Onsager's lower bound for Sb¹³⁺

Sb¹³⁺ (strontium-like antimony) has 38 electrons and a fixed nucleus, with H = Σᵢ(−½∇ᵢ² − 51/rᵢ) + W (continuum, nonrelativistic, atomic units), where W sums 1/rᵢⱼ over 703 pairs. Bound its lowest energy E by replacing W with a one-electron potential.

Bounds are rounded outwards (lower ones down, upper ones up). Gaps and percentages come from the printed numbers.

The Hartree–Fock determinant [Kr] 4d² ³F gives E ≤ −6255. Its repulsion, 1956, is a spherical Hartree energy of 2110 less X = 154 for exchange and self-interaction. Dropping W leaves hydrogenic shells with 2, 8, 18 and 10 electrons, so E ≥ −51²(2/2 + 8/8 + 18/18 + 10/32) ≥ −8616.

Smear each electron into a unit cloud ∝ exp(−|x − xᵢ|²/s²). By Newton's theorem two clouds repel by at most 1/rᵢⱼ, and the 38 clouds minus any screening charge σ have positive Coulomb energy, a square that we drop. If σ is a sum of Gaussians with charges q and radii a,

W ≥ Σᵢu(rᵢ) − D,  u(r) = Σq erf(r/√(a² + s²))/r − 1/(√(2π)s),  D = ΣΣqq′/√(π(a² + a′²)).

The electrons are now independent, so E is at least the sum of the 38 lowest levels of −½∇² − 51/r + u, less D. One Gaussian, with q = 31.9, a = 0.22 and s = 0.074, makes u = 31.9 erf(r/√0.053876)/r − 1/(0.074√(2π)) and D = 31.9²/(0.22√(2π)) ≤ 1845.31. Sturm counts bound the levels from below, per electron: 1s² −1151.91, 2s² −189.45, 2p⁶ −185.72, 3s² −48.26, 3p⁶ −44.35, 3d¹⁰ −35.20, 4s² −24.27, 4p⁶ −22.85, 4d² −20.00, so E ≥ −4737.30 − 1845.31 ≥ −6583.

Mean radii run from 0.030 to 0.84, so let each electron take, at each r, the allowed s that makes u largest. Each row refits the parameters (the first four rows start from the later ones), and its gap is measured from −6255.

Gaussians in σ | total charge | allowed widths | E ≥ | gap | gap/X | seconds
1 | 31.9 | 0.074 | −6583 | 328 | 2.13 | 0.9
4 | 38.03 | 0.064 | −6517 | 262 | 1.70 | 0.8
4 | 38.1 | 0.038, 0.11 | −6442 | 187 | 1.21 | 0.6
4 | 38.02 | 0.034, 0.081, 0.2 | −6422 | 167 | 1.08 | 0.9
1 | 30.7 | all | −6514 | 259 | 1.68 | 0.5
2 | 35.4 | all | −6413 | 158 | 1.03 | 0.6
3 | 37.6 | all | −6402 | 147 | 0.955 | 2
4 | 37.9 | all | −6400 | 145 | 0.942 | 2

Of the first row's gap, more Gaussians alone remove 20%, free widths alone 21%, and both 56%.

With the single width 0.064, (q, a) = (0.93, 0.066), (6.4, 0.094), (17.4, 0.24), (13.3, 0.64) gives D ≤ 1964.15 and, per electron, the lower bounds 1s² −1132.21, 2s² −182.26, 2p⁶ −175.80, 3s² −46.54, 3p⁶ −42.68, 3d¹⁰ −34.06, 4s² −19.55, 4p⁶ −18.13, 4d² −15.40, so E ≥ −4552.18 − 1964.15 ≥ −6517.

The last row's (q, a) = (1.7, 0.029), (6.1, 0.086), (16.9, 0.24), (13.2, 0.65) gives D ≤ 2054.15 (the unrounded sum of self-energies near 39.8, 173, 475, 107 and cross terms near 129, 134, 38.9, 456, 139, 363). At a few radii, with one term for each Gaussian and the smeared electron's self-energy last, adding the terms as rounded:

r | best s | u(r) | screened charge 51 − ru
0.02 | 0.021 | 48 + 76 + 79 + 23 − 19 = 207 | 46.9
0.05 | 0.030 | 30.9 + 68.6 + 77.7 + 22.8 − 13.3 = 186.7 | 41.7
0.1 | 0.046 | 16.8 + 52.0 + 73.9 + 22.7 − 8.7 = 156.7 | 35.3
0.2 | 0.076 | 8.5 + 30.1 + 62.4 + 22.1 − 5.2 = 117.9 | 27.4
0.5 | 0.18 | 3.40 + 12.20 + 33.18 + 18.63 − 2.22 = 65.19 | 18.4
1 | 0.38 | 1.70 + 6.10 + 16.87 + 12.40 − 1.05 = 36.02 | 15.0
2 | 0.86 | 0.85 + 3.05 + 8.44 + 6.54 − 0.46 = 18.42 | 14.2

Its lowest levels, beside those of the bare nucleus:

subshell | electrons | −51²/2n² | level ≥ | running sum
1s | 2 | −1301 | −1099.64 | −2199.28
2s | 2 | −325 | −175.93 | −2551.14
2p | 6 | −325 | −166.70 | −3551.34
3s | 2 | −145 | −44.24 | −3639.82
3p | 6 | −145 | −40.22 | −3881.14
3d | 10 | −145 | −32.56 | −4206.74
4s | 2 | −81.3 | −15.64 | −4238.02
4p | 6 | −81.3 | −14.13 | −4322.80
4d | 2 | −81.3 | −11.43 | −4345.66

So E ≥ −4345.66 − 2054.15 ≥ −6400, and the gap of 145 is 2.3% of the upper bound's size and 7.4% of the repulsion. Deleting each Gaussian in turn, without refitting, costs 41, 219, 571 and 115.

Evaluating each step in the determinant splits the gap (uncertified):

source | first row | last row
smearing | 152.0 | 63.3
square: clouds about their spherical mean | 107.5 | 79.0
square: that mean minus σ | 57.4 | 0.4
the rest: orbital relaxation, mesh and rounding | 11.1 | 2.3

The hole energy, u minus the potential of σ, stands in for exchange. Per electron:

orbital | ⟨r⟩ | s there | exchange | hole energy | ratio
1s | 0.030 | 0.024 | −17.6 | −26.6 | 1.5
2s | 0.13 | 0.055 | −6.89 | −12.1 | 1.8
2p | 0.11 | 0.049 | −6.79 | −13.4 | 2.0
3s | 0.34 | 0.12 | −3.24 | −5.80 | 1.8
3p | 0.33 | 0.11 | −3.09 | −6.02 | 1.9
3d | 0.30 | 0.10 | −2.82 | −6.22 | 2.2
4s | 0.77 | 0.28 | −1.29 | −2.56 | 2.0
4p | 0.79 | 0.29 | −1.11 | −2.51 | 2.3
4d | 0.84 | 0.31 | −1.03 | −2.35 | 2.3

Summed over the determinant's electrons, hole energies overshoot exchange by 18, 50, 57 and 14 in shells n = 1, 2, 3 and 4. The gap is 13 times the 4d orbital's binding energy, 10.8, far too coarse for ionization energies.